Is the ground state in a magnetic field rotationally symmetric?

A particle in the plane has H = −∇² − BL + B²r²/4 + v, with L its angular momentum, B = 10 and v = r/4 + 8/r. Let E(m) be its lowest energy with L = m. Without a field the ground state has m = 0. Prove or refute that it still has.

Bounds are rounded outwards (lower ones down, upper ones up). Differences and percentages come from the rounded numbers as printed.

For ψ = rᵐe^(imθ)f(r) with m ≥ 0, f is a radial function in 2m + 2 dimensions with V = v + B²r²/4 − mB, and E(−m) = E(m) + 2mB.

For m = 5, V = 25r² + r/4 − 50 + 8/r. The state f = e^(−a²r²/2) has ⟨rⁿ⁺²⟩/⟨rⁿ⟩ = (n + 12)/(2a²) and ⟨r⟩ = 693√π/(512a), and kinetic energy 6a². So ⟨H⟩ = 6a² + 150/a² + 693√π/(2048a) − 50 + 63√π·a/32, which has a minimum near a = 2.17, and a = 9/4 gives E(5) ≤ 243/8 + 800/27 + 77√π/512 − 50 + 567√π/128 < 18.13.

For m = 0, V = 25r² + r/4 + 8/r. For real W(r), integrating ‖ψ′ + Wψ‖² by parts gives H = A†A + U, with A = d/dr + W and U = V + div W − W², where div W = W′ + W/r (it is enough to treat ψ that vanish near r = 0). As A†A ≥ 0, E(0) ≥ inf U, and a number lies under U if the difference can be written with no negative term. With W = ar, U = (25 − a²)r² + r/4 + 2a + 8/r, and inf U is largest near a = 2.71. For W = 3r,
  div W = 6 and W² = 9r²
  U = 16r² + r/4 + 6 + 8/r
  r(U − 401/16) = 16r³ + r²/4 − 305r/16 + 8 = (r − 5/8)²(16r + 81/4) + 23/256 ≥ 0
so E(0) ≥ 401/16 > 25.06.

So the claim is false. Uncertified, the levels for m = 0 to 5 are 30.638, 24.315, 21.450, 19.806, 18.723 and 17.945. The proved E(0) − E(5) ≥ 25.06 − 18.13 = 6.93 is 55% of the numerical difference.